A stack of six layers of electrons

Fermions with the Coulomb interaction fill parallel planes, each with density 1/(πr_s²) and a neutralizing background in that plane, with no tunnelling. In Hartree units, we bound the ground-state energy per particle, ε, for d = 3, 10 and 20.

Layer | Height z | Charge | r_s | Flavours | Principal masses
1 | 0 | −1 | 15 | 2 | 0.5, 4.5
2 | d | −1 | 15 | 6 | 1
3 | 3d | −1 | 8 | 4 | 5, 10
4 | 4d | −1 | 15 | 1 | 0.5
5 | 6d | −1 | 15 | 2 | 1, 4
6 | 7d | −1 | 20 | 2 | 1, 4

Bounds on ε are rounded outwards (lower ones down, upper ones up). Gaps and the trial's gain come from the printed numbers.

A layer with ν flavours has kinetic energy at least t = 1/(ν m r_s²), and its Fermi sea has the exchange energy −8/(3π√ν r_s), with m the masses' geometric mean and exchange reduced by the ellipse. From above, each layer is independently a sea, a polarized sea or a crystal (a polarized determinant of Gaussians on a triangular lattice). Let x be its share of the particles.

Layer | Share x | t | Exchange | Best state | Kinetic | Potential
1 | 64/517 | 0.001481 | −0.0372 | crystal | 0.00855 | −0.06495
2 | 64/517 | 0.000741 | −0.0231 | crystal | 0.00890 | −0.06627
3 | 225/517 | 0.000552 | −0.0527 | crystal | 0.00768 | −0.13011
4 | 64/517 | 0.008889 | −0.0566 | crystal | 0.01276 | −0.06289
5 | 64/517 | 0.001111 | −0.0388 | crystal | 0.00657 | −0.06753
6 | 36/517 | 0.000625 | −0.0291 | crystal | 0.00433 | −0.05139
So Σxt = 0.001797 and ε ≤ −0.0843.

From below (Onsager, Lieb–Narnhofer), smear each charge of layer i, and its background, over a ball of radius Rᵢ, and let zᵢⱼ be the layers' distances. By Newton's theorem that can only lower repulsion. The smeared energy is positive, once the self-energies 3x/(5R) are added. A sheet's potential is −2πn|z|, so unsmearing the backgrounds costs xᵢ⟨|zᵢⱼ + h − h′| − zᵢⱼ⟩/r_s,j² for each ordered pair of layers, h and h′ being heights in their balls. Within a layer that's 18xR/(35r_s²). For hollow shells 3/5 and 18/35 become 1/2 and 2/3.

d = 3 | 1 | 2 | 3 | 4 | 5 | 6
R | 9.6 | 8.3 | 7.1 | 7.4 | 9.5 | 10.9
R/r_s | 0.64 | 0.55 | 0.89 | 0.49 | 0.63 | 0.55
self-energy | 0.007737 | 0.008949 | 0.036778 | 0.010037 | 0.007818 | 0.003833
own background | 0.002716 | 0.002348 | 0.024830 | 0.002094 | 0.002688 | 0.000976
The overlap 3–4 (7.1 + 7.4 > 3) costs 0.005612, 1–2 (9.6 + 8.3 > 3) costs 0.002427, 2–3 (8.3 + 7.1 > 6) costs 0.001920, 5–6 (9.5 + 10.9 > 3) costs 0.001720 and 4–5 (7.4 + 9.5 > 6) costs 0.000775. The remaining overlaps 1–3, 1–4, 1–5, 2–4, 2–5, 2–6, 3–5, 3–6 and 4–6 together cost 0.001549. So ε ≥ 0.001797 − 0.075152 − 0.035652 − 0.014003, which certifies −0.1231.

d = 10 | 1 | 2 | 3 | 4 | 5 | 6
R | 13.2 | 13.2 | 8.3 | 11.3 | 14.1 | 15.1
R/r_s | 0.88 | 0.88 | 1.0 | 0.75 | 0.94 | 0.76
self-energy | 0.005627 | 0.005627 | 0.031460 | 0.006573 | 0.005268 | 0.002767
own background | 0.003735 | 0.003735 | 0.029026 | 0.003197 | 0.003990 | 0.001352
The overlap 1–2 (13.2 + 13.2 > 10) costs 0.001004, 3–4 (8.3 + 11.3 > 10) costs 0.000927, 5–6 (14.1 + 15.1 > 10) costs 0.000805 and 4–5 (11.3 + 14.1 > 20) costs 0.000006. The remaining overlap 2–3 costs less than 0.000001. So ε ≥ 0.001797 − 0.057322 − 0.045035 − 0.002743, which certifies −0.1034.

d = 20 | 1 | 2 | 3 | 4 | 5 | 6
R | 15.5 | 15.5 | 8.6 | 15.9 | 15.5 | 18.9
R/r_s | 1.0 | 1.0 | 1.1 | 1.1 | 1.0 | 0.95
self-energy | 0.004792 | 0.004792 | 0.030363 | 0.004671 | 0.004792 | 0.002211
own background | 0.004386 | 0.004386 | 0.030076 | 0.004499 | 0.004386 | 0.001692
The overlap 5–6 (15.5 + 18.9 > 20) costs 0.000123, 1–2 (15.5 + 15.5 > 20) costs 0.000089 and 3–4 (8.6 + 15.9 > 20) costs 0.000012. So ε ≥ 0.001797 − 0.051621 − 0.049425 − 0.000224, which certifies −0.0995.

ε ≥ | d = 3 | d = 10 | d = 20
equal shells | −0.1305 (R = 6.3) | −0.1112 (R = 8.2) | −0.1089 (R = 9)
unequal shells | −0.1286 | −0.1077 | −0.1035
unequal balls | −0.1231 | −0.1034 | −0.0995
best gap/0.0861, the trial's gain over Σxt | 45% | 22% | 18%